Torsional levels of 1,1,2-trichloroethane

Let φ be the H–C–C–Cl dihedral angle of 1,1,2-trichloroethane (SMILES ClCC(Cl)Cl). In cm⁻¹, on 2π-periodic functions,

H = −(d/dφ)F(d/dφ) + V, F = 0.6 − 0.008 cos φ − 0.125 cos 2φ + 0.028 cos 3φ,
V = 1340 − 580 cos φ − 290 cos 2φ + 1145 cos 3φ − cos 4φ + 14 cos 5φ.

V was fitted to MP2/def2-TZVP energies along a relaxed scan (rms error 10 cm⁻¹), and F to the inverse reduced moment of inertia; the rounded numbers define H. Let E₀ < E₁ < … be the levels whose states are even in φ. Bound the ground level E₀ and the spacings above it, and find what they prove about the shape of 1,1,2-trichloroethane. All claims are about this model, not about experiment.

Bounds, including derived ones, the tabulated min U and any figure marked "at least" or "at most", are rounded outwards (lower ones down, upper ones up). Percentages come from the printed numbers.

Between 0° and 180°, V peaks at 0° (1628.0) and 120° (2913.7). The well at 54° has V = 0.511 and V″ = 9755.52, so its harmonic quantum is √(2·0.606692·9755.52) = 108.799 and its harmonic ground level 54.911. The well at 180° has V = 470.000 and V″ = 11251.0, so its harmonic quantum is √(2·0.455000·11251.0) = 101.185 and its harmonic ground level 520.593.

For any S(φ), Barta's inequality with exp S gives E₀ ≥ min U, where U = V − (FS′)′ − FS′². A cosine series S makes U a polynomial in cos φ, whose minimum is checked by Sturm's theorem.

S = 40 cos φ − 17 cos 2φ gives U ≈ 438.7 + 290.2 cos φ + 302.9 cos 2φ + 192.8 cos 3φ + 331.0 cos 4φ + 105.5 cos 5φ − 55.2 cos 6φ + 8.1 cos 7φ, with the minima 26.9 at 53°, 37.0 at 125° and 421 at 180°.

S = −6.906 cos φ + 9.106 cos 2φ − 11.94 cos 3φ gives a U with the minima 52.76 at 52°, 52.78 at 63° and 54.08 at 154°.

S = 31.814 cos φ − 16.886 cos 2φ − 0.791 cos 3φ − 3.2524 cos 4φ gives a U with the minima 53.843 at 50°, 53.842 at 58° and 53.900 at 154°.

cosines in S | best min U found | distance to the upper bound 54.570748, relative to the zero-point energy 54.1 | time
1 | 0.5 | 99.9% | 60 ms
2 | 26.8 | 51% | 80 ms
3 | 52.7 | 3.5% | 100 ms
4 | 53.84 | 1.4% | 200 ms
6 | 54.536 | 0.064% | 300 ms
8 | 54.5620 | 0.016% | 700 ms
12 | 54.57061 | 0.00026% | 1.2 s

Excited levels need another argument. Keep cos mφ for m ≤ M. Within the omitted waves H ≥ 0.455m², and only the first 5 of them couple back, so a finite matrix bounds every level from below. That floor passes E₅ only from m ≈ √(520.6/0.455) = 33.8. The upper ends are Ritz values, and the results after this table use M = 60.

M | E₀ | E₅ | time
10 | [−318, 93] | [116, 1245] | 10 ms
20 | [−168, 56] | [262, 665] | 20 ms
30 | [54.29, 54.58] | [290, 521] | 30 ms
40 | [54.570732, 54.570752] | [475, 521] | 40 ms
50 | [54.570747, 54.570748] | [520.598289, 520.598291] | 50 ms
60 | [54.570747, 54.570748] | [520.598290, 520.598291] | 80 ms

In this table Barta's bound with 4 cosines is passed at M = 30. The lowest harmonic level, 54.911, is too high by at least 0.34.

With E₁ in [161.8437, 161.8438], the spacing E₁ − E₀ is 107.27 to 107.28. The same truncation works in the other sector, where the bounds are subtracted before rounding. Among sin mφ, the lowest level is at most 9×10⁻⁹ above E₀. E₀ is about 1573.4 below the lowest peak, at 0°.

Which levels belong to the well at 180°? A Ritz vector's residual, over the certified distance to the neighbouring levels, bounds the error in any probability (Davis–Kahan), here by 6×10⁻⁵. The weights from 120° to 180°, with its symmetric images, are:

level | energy | weight
E₀ | [54.570747, 54.570748] | ≤ 0.001
E₁ | [161.8437, 161.8438] | ≤ 0.001
E₂ | [267.5571, 267.5572] | ≤ 0.001
E₃ | [371.6669, 371.6670] | ≤ 0.001
E₄ | [474.1239, 474.1240] | ≤ 0.001
E₅ | [520.598290, 520.598291] | ≥ 0.999

So E₅ is the first of these levels to lie mostly in that range, and it is below the well's rim, 2913.7. That conformer of 1,1,2-trichloroethane is 466.02 to 466.03 cm⁻¹ above the ground level. Against the well at 54°, the minima alone would say 469.49, and the harmonic levels 465.68.

Gaps and ratios use the printed bounds unless stated. Intermediate decimals and uncertified values are each rounded from full precision.